Exactly solvable pieces for the spin-2 Heisenberg model on a six-coordinated cubic net, J = (1, 1)

Spins 2 sit on an infinite six-coordinated cubic net. Its 3D cell has six sites (A1 to A6), and A3(−1,−1,0) is A3 shifted by (−1,−1,0) cells. Each cell's 18 bonds form two symmetry classes:
class 1, J₁ = 1: A1–A3(−1,−1,0), A1–A3(0,−1,1), A2–A6, A2–A6(−1,−1,0), A4–A5(−1,0,0), A4–A5(−1,−1,−1) (making chains)
class 2, J₂ = 1: A1–A2, A1–A4, A1–A5(0,−1,0), A1–A6(0,0,1), A2–A3, A2–A4, A2–A5, A3–A4(0,0,−1), A3–A5, A3–A6(−1,0,0), A4–A6(−1,0,1), A5–A6(0,1,1) (making a connected net)
H = Σ J Sᵢ·Sⱼ counts each bond once, with ħ = 1. Bound the ground-state energy per site, e.

Decimal bounds are rounded outwards (lower ones down, upper ones up). Gaps and percentages come from the printed numbers.

Let cₖ be the mean of ⟨S·S⟩ over class k. The classes have 1 and 2 bonds per site, so e = c₁ + 2c₂. An operator inequality on a small piece, averaged over its symmetry copies, constrains c₁ and c₂ in any state. Minimizing e under such constraints gives a lower bound. A piece's sites are numbered as listed, and a sum of spins shares its letter with its quantum number.

Single bonds allow −6 ≤ c₁, c₂ ≤ 4, so e ≥ −18, with the optimum c = (−6, −6).

Stars.
(a) On the six-arm star {A1, A2, A4, A5(0,−1,0), A6(0,0,1), A3(−1,−1,0), A3(0,−1,1)}, K = S₂+…+S₇ and T = S₁+K give S₁·K = (1/2)T(T+1) − (1/2)K(K+1) − 3, with minimum −26 at (K, T) = (12, 10) (next −24 at (11, 9), then −22 at (10, 8)). Its bonds 1–6, 1–7 (class 1) and 1–2, 1–3, 1–4, 1–5 (class 2) give 2c₁ + 4c₂ ≥ −26, which the last optimum's −36 violates.
By (a), e = (1/2)(2c₁ + 4c₂) ≥ −13, now at c = (−5, −4).

Simplices.
(b) On the triangle {A1, A2, A4}, T = S₁+S₂+S₃ gives S₁·S₂ + S₁·S₃ + S₂·S₃ = (1/2)T(T+1) − 9, with minimum −9 at T = 0 (next −8 at 1, then −6 at 2). Its three bonds of class 2 give 3c₂ ≥ −9, which the last optimum's −12 violates.
The new optimum also rests on a piece of an earlier kind.
(c) On the two-arm star {A1, A3(−1,−1,0), A3(0,−1,1)}, K = S₂+S₃ and T = S₁+K give S₁·K = (1/2)T(T+1) − (1/2)K(K+1) − 3, with minimum −10 at (K, T) = (4, 2) (next −8 at (3, 1), then −7 at (4, 3)). Its two bonds of class 1 give 2c₁ ≥ −10, which the last optimum's −10 just meets.
By (c) and (b), e = (1/2)(2c₁) + (2/3)(3c₂) ≥ −5 − 6 = −11, now at c = (−5, −3).

Pieces with weighted inner bonds.
(d) On the 5-site piece {A1, A3(−1,−1,0), A3(0,−1,1), A2, A4}, K = S₄+S₅, L = S₂+S₃+K and T = S₁+L give 3S₁·L + 2S₄·S₅ = (3/2)T(T+1) − (3/2)L(L+1) + K(K+1) − 21, with minimum −48 at (K, L, T) = (2, 6, 4) and (3, 7, 5) (next −46 at (1, 5, 3) and (4, 8, 6)). Its bonds 1–2, 1–3 (class 1) and 1–4, 1–5, 4–5 (class 2), counted with their weights, give 6c₁ + 8c₂ ≥ −48, which the last optimum's −54 violates.
(e) On the 7-site piece {A1, A3(−1,−1,0), A3(0,−1,1), A2, A4, A5(0,−1,0), A6(0,0,1)}, K = S₄+S₅, L = S₆+S₇, M = S₂+S₃+K+L and T = S₁+M give 3S₁·M + 2S₆·S₇ + 2S₄·S₅ = (3/2)T(T+1) − (3/2)M(M+1) + L(L+1) + K(K+1) − 33, with minimum −66 at (K, L, M, T) = (2, 2, 8, 6), (2, 3, 9, 7) and (3, 3, 10, 8) (next −64), up to swapping like groups of sites. Its bonds 1–2, 1–3 (class 1) and 1–4, 1–5, 1–6, 1–7, 4–5, 6–7 (class 2), counted with their weights, give 6c₁ + 16c₂ ≥ −66, which the last optimum's −78 violates.
By (d) and (e), e = (1/12)(6c₁ + 8c₂) + (1/12)(6c₁ + 16c₂) ≥ −4 − 11/2 = −19/2, now at c = (−5, −9/4).

Trial states give upper bounds.
Point the spins in a plane, with A1 at 0°, A2 at 110°, A3 at 230°, A4 at 265°, A5 at 350°, A6 at 305°, and turn them by 280°, 145° and 150° per cell along the three axes. Then c₁ = (2/3)cos 125° + (4/3)cos 130° + 2cos 165° and c₂ = (1/3)cos 90° + (2/3)cos 95° + (2/3)cos 110° + (1/3)cos 115° + cos 120° + cos 155°, so e ≤ −6.8378.
Put A3, A5 and A6 down and A1, A2 and A4 up in every cell. Then 6 of 6 and 6 of 12 bonds are antiparallel, so c = (−4, 0) and e ≤ −4.
On each antiparallel bond, with i up and j down, now apply exp(−2iθ SˣᵢSʸⱼ), and write s = sin θ, u = cos θ. These gates commute, and a partner of spin S shortens a site's mean spin by u^(2S). Summing 2S over a site's partners gives m = 16. With g = uᵐ⁻¹, a gated bond's ⟨S·S⟩ is multiplied by gᵢgⱼ + s(gᵢ + gⱼ), and any other's by u^(2S) for each partner that its ends don't share:
  c₁ = −4u³⁰ − 8su¹⁵
  c₂ = u²⁴ − 2u³⁰ + u³² − 4su¹⁵
At s = 0.11, c ≈ (−4.13559, −0.38070) and e ≤ −4.8969.

Each row keeps the pieces above it, except in the last column. Gaps run from the exact fractions above to the −6.8378 of the coplanar state, relative to its magnitude.
pieces added | inequalities kept for these pieces (the strongest for each left side) | e ≥ | gap | e ≥ from these and single bonds
single bonds | 4 | −18.0000 | 163% | −18.0000
stars | 6 | −13.0000 | 90% | −13.0000
simplices | 1 | −11.0000 | 61% | −12.0000
pieces with weighted inner bonds | 23 | −9.5000 | 39% | −9.5000
The last column also rests on:
  for simplices, e = c₁ + (2/3)(3c₂) ≥ −6 − 6 = −12
Of the inequalities kept in all rows together, 25 aren't printed above, as no bound in the table needs them.

So −9.5000 ≤ e ≤ −6.8378. The coplanar state, with c ≈ (−3.17129, −1.83330), leaves slack 14.3059 in (d) and 17.6395 in (e). Multiplied by 1/12 and 1/12, that is 45% and 55% of the gap of 2.6622. With e ≤ −6.8378, the inequalities above force −5.000 ≤ c₁ ≤ −0.837; −3.000 ≤ c₂ ≤ −0.918.

Varying J₂ alone also uses:
  16c₂ ≥ −42, from weights 3 (1–2, 1–3, 1–4, 1–5) and 2 (2–3, 4–5) on the bow tie {A1, A2, A4, A5(0,−1,0), A6(0,0,1)}
The bound is then a broken line:
J₂ | optimal c | e ≥
0 to 4/3 | (−5, −9/4) | −5 − (9/2)J₂
4/3 to 2 | (−4, −21/8) | −4 − (21/4)J₂